11 to 58 fermions held together by gravity in two dimensions

N identical fermions move in the two-dimensional continuum at zero total momentum, with H = Σpᵢ²/2m + Σv(rᵢⱼ) over all pairs and v(r) = −1/r. Units are ħ = m = 1. They have four spin states. Bound the bottom E of the spectrum when these hold 3 + 3 + 3 + 2, 4 + 4 + 4 + 4, 10 + 10 + 10 + 10 or 15 + 15 + 14 + 14 particles.

Bounds are rounded outwards (lower ones down, upper ones up), with each boson energy in the summary rounded up. Gaps come from the printed numbers.

Pairs. At zero total momentum H is the sum over pairs of ap² + v with a = 2/N (Hall–Post), so an even pair is above that operator's lowest even level, and an odd pair above its lowest odd one (0 if there is none). Even pairs outnumber odd ones by at most Σ(column − row) over the Young diagram whose columns are the spin populations.
Stars. H is also half the sum, over each choice of a central particle, of the others moving independently around it in ap² + v with a = 1/(N − 1) (Lévy-Leblond). They must fill its levels by Pauli's rule. Let Fₙ be the sum of the lowest n states; labels such as 1p count the levels within a partial wave. A spin state with n particles then contributes [(N − n)Fₙ + nFₙ₋₁]/2.
Upper bounds come from determinants of oscillator orbitals, the lowest being exp(−r²/2s), filled in the order x, y, xx, xy, …. With Q quanta, their internal kinetic energy is (Q + (N − 1))/2s, and their potential energy is a sum of Talmi integrals Iₖ, the means of v in the densities r²ᵏ exp(−r²/2s). As v is concave in r², any tangent α + λr² lies above it, and that solvable problem bounds E from the same side (envelope theory).

N = 3 + 3 + 3 + 2. At a = 2/11 the even and odd levels are −11/2 and −11/18. The diagram gives 5, so at least 25 of the 55 pairs are odd, and E ≥ 30 × (−11/2) + 25 × (−11/18) ≥ −180.3. At a = 1/10 the lowest states are at or above −10 (1s) and −10/9 (2s, 1p ×2), so E ≥ 12 F₃ + 9 F₂ + F₁ = 12 × (−110/9) + 9 × (−100/9) + 1 × (−10) ≥ −256.7. The determinant has Q = 7 and ⟨H⟩ = 8.5/s + (51/2)I₀ + (41/2)I₁ + 9I₂. At s = 0.12, I₀, I₁, … ≈ −3.6180, −1.8090, −1.3568, so ⟨H⟩ ≈ 70.83 − 141.55 and E ≤ −70.7. The tangent at r = 1.05 has α ≈ −1.429 and λ ≈ 0.4319, so E ≤ 55α + 17√(22λ) ≤ −26.1.

N = 4 + 4 + 4 + 4. At a = 1/8 the even and odd levels are −8 and −8/9. The diagram gives 0, so at least 60 of the 120 pairs are odd, and E ≥ 60 × (−8) + 60 × (−8/9) ≥ −533.4. At a = 1/15 the lowest states are at or above −15 (1s) and −5/3 (2s, 1p ×2), so E ≥ 24 F₄ + 8 F₃ = 24 × (−20) + 8 × (−55/3) ≥ −626.7. The determinant has Q = 16 and ⟨H⟩ = 15.5/s + (1467/32)I₀ + (365/8)I₁ + (209/16)I₂ + (45/8)I₃ + (315/32)I₄. At s = 0.101, I₀, I₁, … ≈ −3.944, −1.972, −1.479, −1.232, −1.078, so ⟨H⟩ ≈ 153.5 − 307.6 and E ≤ −154.1. The tangent at r = 1.07 has α ≈ −1.4019 and λ ≈ 0.40815, so E ≤ 120α + 31√(32λ) ≤ −56.1.

N = 10 + 10 + 10 + 10. At a = 1/20 the even and odd levels are −20 and −20/9. The diagram gives −120, so at least 450 of the 780 pairs are odd, and E ≥ 330 × (−20) + 450 × (−20/9) ≥ −7600. At a = 1/39 the lowest states are at or above −39 (1s), −13/3 (2s, 1p ×2), −39/25 (3s, 2p ×2, 1d ×2) and −39/49 (4s), so E ≥ 60 F₁₀ + 20 F₉ = 60 × (−14846/245) + 20 × (−299/5) ≥ −4832. The determinant has Q = 80 and ⟨H⟩ ≈ 59.5/s − 513.1/√s. At s = 0.0538, ⟨H⟩ ≈ 1106 − 2212 and E ≤ −1106. The tangent at r = 0.93 has α ≈ −1.613 and λ ≈ 0.6216, so E ≤ 780α + 119√(80λ) ≤ −418.

N = 15 + 15 + 14 + 14. At a = 1/29 the even and odd levels are −29 and −29/9. The diagram gives −307, so at least 980 of the 1653 pairs are odd, and E ≥ 673 × (−29) + 980 × (−29/9) ≥ −22675. At a = 1/57 the lowest states are at or above −57 (1s), −19/3 (2s, 1p ×2), −57/25 (3s, 2p ×2, 1d ×2) and −57/49 (4s, 3p ×2, 2d ×2, 1f ×2), so E ≥ 43 F₁₅ + 59 F₁₄ + 14 F₁₃ = 43 × (−23123/245) + 59 × (−22838/245) + 14 × (−22553/245) ≥ −10847. The determinant has Q = 152 and ⟨H⟩ ≈ 104.5/s − 994.37/√s. At s = 0.0442, ⟨H⟩ ≈ 2364.3 − 4729.7 and E ≤ −2365. The tangent at r = 0.928 has α ≈ −1.6164 and λ ≈ 0.62564, so E ≤ 1653α + 209√(116λ) ≤ −891.

Summary. The first bound puts every pair in the even level. The gap is between the best lower bound and the upper one, relative to the size of the lower bound.
N | no Pauli rule | parity | stars | upper bound | gap
3 + 3 + 3 + 2 | −302.5 | −180.3 | −256.7 | −70.7 | 61% (parity)
4 + 4 + 4 + 4 | −960.0 | −533.4 | −626.7 | −154.1 | 71% (parity)
10 + 10 + 10 + 10 | −15600 | −7600 | −4832 | −1106 | 77% (stars)
15 + 15 + 14 + 14 | −47937 | −22675 | −10847 | −2365 | 78% (stars)
Subtracting the energy of a Gaussian state of as many bosons proves that antisymmetry costs at least −180.3 + 237.5 = 57.2 for N = 11, −533.4 + 753.9 = 220.5 for N = 16, −4832 + 12252 = 7420 for N = 40 and −10847 + 37649 = 26802 for N = 58.